Is the CCSD density matrix that of any state? SiNO⁻ with N–O at 2.4 Å, (10e, 9o)

The model geometry is linear, with these bond lengths in Å: N–O 1.22; Si–N 1.61. From there N–O is set to 2.4 Å, the pieces moving rigidly. H is the Coulomb Hamiltonian of 10 electrons in the 9 natural orbitals of a ¹A₁ CASSCF/cc-pVDZ solution, with 10 inner orbitals (6 a₁, 2 b₁, 2 b₂) kept full. This finite model is defined by its integrals in double precision, and its lower bounds say nothing about the continuum.

Orbitals (C2v labels; main atomic weights):
1 (a₁): σ on Si; Si 3s 84%
2 (a₁): σ(Si–N); N 2s 60%, Si 3p 32%
3 (a₁): σ(N–O); N 2p 64%, N 2s 16%
4 (b₁), 5 (b₂): π(Si–N); N 2p 61%, Si 3p 38%
6 (b₁), 7 (b₂): π*(Si–N); Si 3p 57%, N 2p 38%
8 (a₁): σ*(N–O); O 2p 58%, N 2p 16%, non-valence 23%
9 (a₁): σ*(Si–N); Si 3p 52%, N 2s 17%

The determinant Φ with occupations |222220000⟩ lies at −417.9892 hartree. E is H's lowest singlet eigenvalue, in millihartree (mEh) from there, and −E will be called the correlation energy. Which positivity conditions do the CCSD moments break, and does that take the CCSD energy below E?

Energy bounds are rounded outwards (lower ones down, upper ones up), and the Hartree–Fock, MP2, CCSD and CCSD(T) energies towards E. The bounds' gaps, and the percentages that follow, come from the printed numbers.

⟨H⟩ is linear in the one- and two-electron density matrices (the moments), so its minimum under conditions that every state obeys is a lower bound, here certified in interval arithmetic. The minimizing moments are called the optimum. With annihilators a, occupations n = a†a and their total N, ⟨B†B⟩ ≥ 0 for any linear combination B of monomials aa (D), a†a† (Q) or a†a (G). For aaa (T1) or a†aa (T2), the three-electron terms cancel in ⟨B†B + BB†⟩ ≥ 0. The moments are spin-invariant, and obey the sum rules ⟨X(N − 10)⟩ = ⟨XS_z⟩ = 0 for X = 1 or a†a.

Full CI (1,436 ¹A₁ functions) gives a state Ψ with the leading weights |222220000⟩ 0.879, |222111100⟩ 0.021, |222022000⟩ 0.019, |222200200⟩ 0.019, |220220020⟩ 0.014, |221121010⟩ 0.0077. Ψ proves E ≤ −176.838 and is numerically exact, so a lower bound's gap to that is its own slack. MP2, CCSD (iterated from the CISD amplitudes) and CCSD(T) are floating-point values for the same H, on the restricted Hartree–Fock solution that Φ relaxes to. Its HOMO–LUMO gap is 0.59 hartree. In mEh from Φ, it lies at −1.986, MP2 at −191.644, CCSD at −171.927 and CCSD(T) at −173.722.

The CCSD moments are symmetrized matrix elements between its left (Λ) and right states. They obey the sum rules and give its energy, but since the two states differ, squares need not be positive. Like the optima, they are uncertified. In this selection, n with no arrow counts both spins, and S is an orbital's spin.
rounded mean of | Ψ | CCSD | DQG+T1+T2 | DQG
n₁ | 1.994 | 1.995 | 1.994 | 1.986
n₂ | 1.976 | 1.978 | 1.975 | 1.964
n₃ | 1.939 | 1.945 | 1.938 | 1.930
n₄, n₅ | 1.915 | 1.921 | 1.911 | 1.901
n₆, n₇ | 0.089 | 0.082 | 0.093 | 0.107
n₈ | 0.056 | 0.052 | 0.058 | 0.068
n₉ | 0.026 | 0.025 | 0.027 | 0.035
a†₆↑a†₆↓a₄↓a₄↑ | −0.143 | −0.140 | −0.144 | −0.145
a†₈↑a†₈↓a₃↓a₃↑ | −0.126 | −0.123 | −0.127 | −0.146
a†₉↑a†₉↓a₂↓a₂↑ | −0.040 | −0.039 | −0.040 | −0.040
S₄·S₆ | −0.020 | −0.018 | −0.019 | −0.020
S₄·S₅ | −0.010 | −0.011 | −0.012 | −0.021

An eigenvalue is the least value of a condition's mean square over B with coefficients of norm 1. For the CCSD moments:
condition | eigenvalue | its operator B
D | −0.00058 | 0.70 a₆↓a₆↑ − 0.70 a₇↓a₇↑ + …
Q | −0.00063 | 0.70 a†₄↑a†₄↓ − 0.70 a†₅↑a†₅↓ + …
G | −0.00050 | 0.70 a†₄↑a₆↓ + 0.70 a†₅↑a₇↓ + …
T1 | −0.00039 | 0.67 a₆↓a₆↑a₁↑ − 0.67 a₇↓a₇↑a₁↑ − 0.14 a₆↓a₆↑a₂↑ + 0.14 a₇↓a₇↑a₂↑ + 0.11 a₉↓a₆↑a₄↑ + …
T2 | −0.00041 | 0.46 n₇↑a₅↑ − 0.32 a†₆↑a₇↑a₄↑ − 0.26 a†₆↓a₇↓a₄↑ + 0.26 n₇↓a₅↑ + 0.24 n₉↑a₅↑ + …

CCSD violates D, for example on orbitals 4, 5 [π(Si–N)] and 6, 7 [π*(Si–N)]. Take B₁ = a₅↓a₄↑, B₂ = a₅↑a₄↓ and B₃ = a₇↓a₆↑.
rounded mean of | Ψ | CCSD
B₁†B₁ = n₄↑n₅↓ | 0.92678 | 0.92996
B₂†B₂ = n₄↓n₅↑ | 0.92678 | 0.92996
B₃†B₃ = n₆↑n₇↓ | 0.01244 | 0.00896
B₁†B₂ = a†₄↑a†₅↓a₅↑a₄↓ | −0.00694 | −0.00727
B₁†B₃ = a†₄↑a†₅↓a₇↓a₆↑ | 0.08839 | 0.08347
B₂†B₃ = a†₄↓a†₅↑a₇↓a₆↑ | −0.04076 | −0.04211
For B = 2B₁ − B₂ − 20B₃, the last column gives ⟨B†B⟩ = 4×0.92996 + 0.92996 + 400×0.00896 + 4×0.00727 − 80×0.08347 − 40×0.04211 = −0.09912, against 0.93606 in Ψ.

CCSD violates Q, for example on orbitals 2 [σ(Si–N)], 4 [π(Si–N)] and 6 [π*(Si–N)]. Take B₁ = a†₆↑a†₆↓, B₂ = a†₄↑a†₄↓ and B₃ = a†₂↑a†₂↓.
rounded mean of | Ψ | CCSD
B₁†B₁ = (1−n₆↑)(1−n₆↓) = 1 − n₆↑ − n₆↓ + n₆↑n₆↓ | 0.93592 | 0.94042
B₂†B₂ = (1−n₄↑)(1−n₄↓) = 1 − n₄↑ − n₄↓ + n₄↑n₄↓ | 0.02328 | 0.02084
B₃†B₃ = (1−n₂↑)(1−n₂↓) = 1 − n₂↑ − n₂↓ + n₂↑n₂↓ | 0.00346 | 0.00304
B₁†B₂ = a₆↓a₆↑a†₄↑a†₄↓ = a†₄↑a†₄↓a₆↓a₆↑ | −0.14255 | −0.14009
B₁†B₃ = a₆↓a₆↑a†₂↑a†₂↓ = a†₂↑a†₂↓a₆↓a₆↑ | −0.02610 | −0.02514
B₂†B₃ = a₄↓a₄↑a†₂↑a†₂↓ = a†₂↑a†₂↓a₄↓a₄↑ | 0.00496 | 0.00481
For B = B₁ + 7B₂ − 3B₃, the last column gives ⟨B†B⟩ = 0.94042 + 49×0.02084 + 9×0.00304 − 14×0.14009 + 6×0.02514 − 42×0.00481 = −0.02350, against 0.06036 in Ψ.

CCSD violates G, for example on orbitals 4, 5 [π(Si–N)] and 6, 7 [π*(Si–N)]. Take B₁ = a†₆↑a₅↓ and B₂ = a†₄↑a₇↓.
rounded mean of | Ψ | CCSD
B₁†B₁ = n₅↓(1−n₆↑) = n₅↓ − n₅↓n₆↑ | 0.92351 | 0.92691
B₂†B₂ = (1−n₄↑)n₇↓ = n₇↓ − n₄↑n₇↓ | 0.01086 | 0.00733
B₁†B₂ = a†₅↓a₆↑a†₄↑a₇↓ = −a†₄↑a†₅↓a₇↓a₆↑ | −0.08839 | −0.08347
In the last column the cross term's size exceeds the Cauchy–Schwarz limit √(0.92691×0.00733) = 0.08243. For B = B₁ + 11B₂, ⟨B†B⟩ = 0.92691 + 121×0.00733 − 22×0.08347 = −0.02250, against 0.29299 in Ψ.

The lower bounds L are:
conditions | L | gap over −E | seconds
DQ | −1607.017 | 809% | 0.2
DQG | −201.211 | 14% | 0.3
DQG+T1 | −188.434 | 6.6% | 0.7
DQG+T1+T2 | −178.545 | 0.97% | 5.5
Each comes with an identity ⟨H⟩ − L = a sum of squares, which holds for any moments that obey the sum rules. Split by condition, the certificates found give, in mEh:
certificate | moments | D | Q | G | T1 | T2 | rounding | ⟨H⟩ − L
DQ | Ψ | 311.400 | 1118.779 | – | – | – | 0.000 | 1430.179
DQ | CCSD | 310.208 | 1124.883 | – | – | – | −0.001 | 1435.090
DQG | Ψ | 1.654 | 5.184 | 17.535 | – | – | 0.000 | 24.373
DQG | CCSD | 1.608 | 5.586 | 22.091 | – | – | −0.001 | 29.284
DQG+T1 | Ψ | 0.143 | 1.153 | 4.285 | 6.013 | – | 0.002 | 11.596
DQG+T1 | CCSD | 0.114 | 1.065 | 10.219 | 5.110 | – | −0.001 | 16.507
DQG+T1+T2 | Ψ | 0.032 | 0.020 | 0.511 | 0.000 | 1.142 | 0.002 | 1.707
DQG+T1+T2 | CCSD | 0.062 | 0.058 | 3.150 | 0.000 | 3.348 | 0.000 | 6.618

CCSD is at least 4.911 mEh above E (about 2.8% of −E), although no state has its moments. CCSD(T) is at least 3.116 mEh above E (about 1.8% of −E). DQG+T1 already shows that MP2 is below E, and DQG+T1+T2 puts it at least 13.099 mEh below (about 7.4% of −E).